Band bottom of a rhombohedral array of quantum dots with space group R3̄m

A particle in the infinite continuum has H = −∇²/(4π²) + V. The cell is spanned by two unit vectors 120° apart and a perpendicular one of length 3, with extra translations (2/3, 1/3, 1/3) and (1/3, 2/3, 2/3). With centres in fractional coordinates, V = −0.6 in a ball of radius 0.41 centred at (0, 0, 0); and V = 0 elsewhere. Bound its least energy E₀.

Bounds are rounded outwards (lower ones down, upper ones up), and each term in a sum's upper bound is rounded up. Percentage widths come from the printed numbers.

The balls fill f = 3×(4π/3)×0.41³/(3×√3/2) ≈ 0.333357 of the cell. So ⟨V⟩ ≈ −0.200014, its variance is σ² ≈ 0.08000, and −0.6 ≤ E₀ ≤ −0.2000. Wave vectors are listed in the reciprocal basis, so exp(2πi G·r) is periodic for integers G = (h, j, l) with j + l − h divisible by 3, and |G|² = (4/3)[h² + hj + j² + (1/12)l²]. The ground state is periodic, and every wave but the constant has kinetic energy t = |G|² ≥ 1. Temple's bound is ⟨V⟩ − σ²/(1 − 0.6 − ⟨V⟩) ≥ −0.334. Capping all those t at 1 lowers H to 1 + V minus the projector on the constant. So E is a lower bound if 1 + V − E is positive, with harmonic mean at least 1. At E = −0.29 that mean is 1/(0.333357/0.69 + 0.666643/1.29) ≈ 1.00010.

The Fourier coefficients are V(G) = V f F S, where F = 3(sin x − x cos x)/x³ at x = 2π|G| × radius, and S is the mean of exp(−2πi G·r) over the centres. Let w sum |V(G)|² over a set of equivalent G, so that by Parseval the w total σ². Off the constant, H ≥ t − 0.6, so by the Schur complement any E below 0.4 with Σ w/(t − 0.6 − E) ≤ ⟨V⟩ − E is a lower bound. Try E = −0.2628, with F and w calculated from unrounded values:

G | count | t | x | F | S | w | w/(t − 0.3372) ≤
(0, 0, 3) | 2 | 1 | 2.58 | 0.476 | 1 | 0.018107 | 0.02732
(1, 0, 1) | 6 | 13/9 | 3.10 | 0.317 | 1 | 0.02416 | 0.02182
(0, 1, 2) | 6 | 16/9 | 3.43 | 0.222 | 1 | 0.01183 | 0.00822
(1, 0, 4) | 6 | 28/9 | 4.54 | −0.007 | 1 | 1.23×10⁻⁵ | 0.00001
(1, 1, 0) | 6 | 4 | 5.15 | −0.068 | 1 | 0.00111 | 0.00031
(0, 0, 6) | 2 | 4 | 5.15 | −0.068 | 1 | 0.000370 | 0.00011
(0, 1, 5) | 6 | 37/9 | 5.22 | −0.072 | 1 | 0.00125 | 0.00034
(1, 1, 3) | 12 | 5 | 5.76 | −0.086 | 1 | 0.00356 | 0.00077

The remaining 0.019601, or 25% of σ², has t ≥ 49/9 and adds at most 0.00384. The total, 0.06274, is under ⟨V⟩ − E ≥ 0.06278, so E₀ ≥ −0.2628, which beats −0.29.

In real space, cut out a ball of radius 0.5 around each dot, with a free (Neumann) wall, which can only lower the energy. These don't overlap, and H ≥ 0 between them. At E = −0.3552 the radial solution sin(qr)/r has q ≈ 3.1087, no node, and u′/u ≈ −1.490 at r = 0.41. The outer solution, with decay rate 3.745 and no slope at the wall, has the lower value −1.491 there. Joined, they make a positive u with Hu ≥ Eu, so E₀ ≥ −0.3552, which is no better than −0.2628.

Now keep all waves below t = Λ, and write [g] for a function's matrix in them. Schur's bound subtracts ([V²] − [V]²)/(Λ − 0.6 − E) from [V]. Capping the kinetic energy at Λ replaces [V] by [1/(Λ + V − E)]⁻¹ − Λ + E, since a positive g is at least [1/g]⁻¹. Either way, E is a lower bound if t plus that matrix has no eigenvalue below E.

waves | Λ | Ritz (upper) | Schur | capped | width/(⟨V⟩ − E₀) | time
1 | 1 | −0.200 | −0.313 | −0.290 | 184% | 3 ms
15 | 28/9 | −0.2466 | −0.2557 | −0.2550 | 17% | 3 ms
53 | 52/9 | −0.2479 | −0.2515 | −0.2513 | 6.9% | 6 ms
139 | 12 | −0.2486 | −0.2499 | −0.2499 | 2.7% | 20 ms
405 | 208/9 | −0.24897 | −0.24941 | −0.24940 | 0.88% | 0.2 s
1009 | 385/9 | −0.24906 | −0.24923 | −0.24923 | 0.35% | 2.1 s

So −0.24923 ≤ E₀ ≤ −0.24906. The table's percentages take ⟨V⟩ − E₀ as 0.049046. From 139 waves on, the width falls about as Λ^−1.6. The Ritz state has kinetic energy 0.053, and 50% of its weight in the balls, which fill 33%.

Second-order perturbation theory has Σw/t ≈ 0.01811 + 0.01673 + 0.00665 + 4×10⁻⁶ + 0.00028 + 0.00009 + 0.00030 + 0.00071, plus at most 0.00361. Its energy, in [−0.2465, −0.2428], is provably too high.

At other strengths:

V scaled by | ⟨V⟩ | capped, one wave | E₀ from 405 waves
−1 | 0.2000 | 0.1366 | [0.16146, 0.16182]
0.25 | −0.0500 | −0.0553 | [−0.05288, −0.05284]
1 | −0.2000 | −0.2900 | [−0.24940, −0.24897]
4 | −0.8001 | −1.8359 | [−1.5475, −1.5430]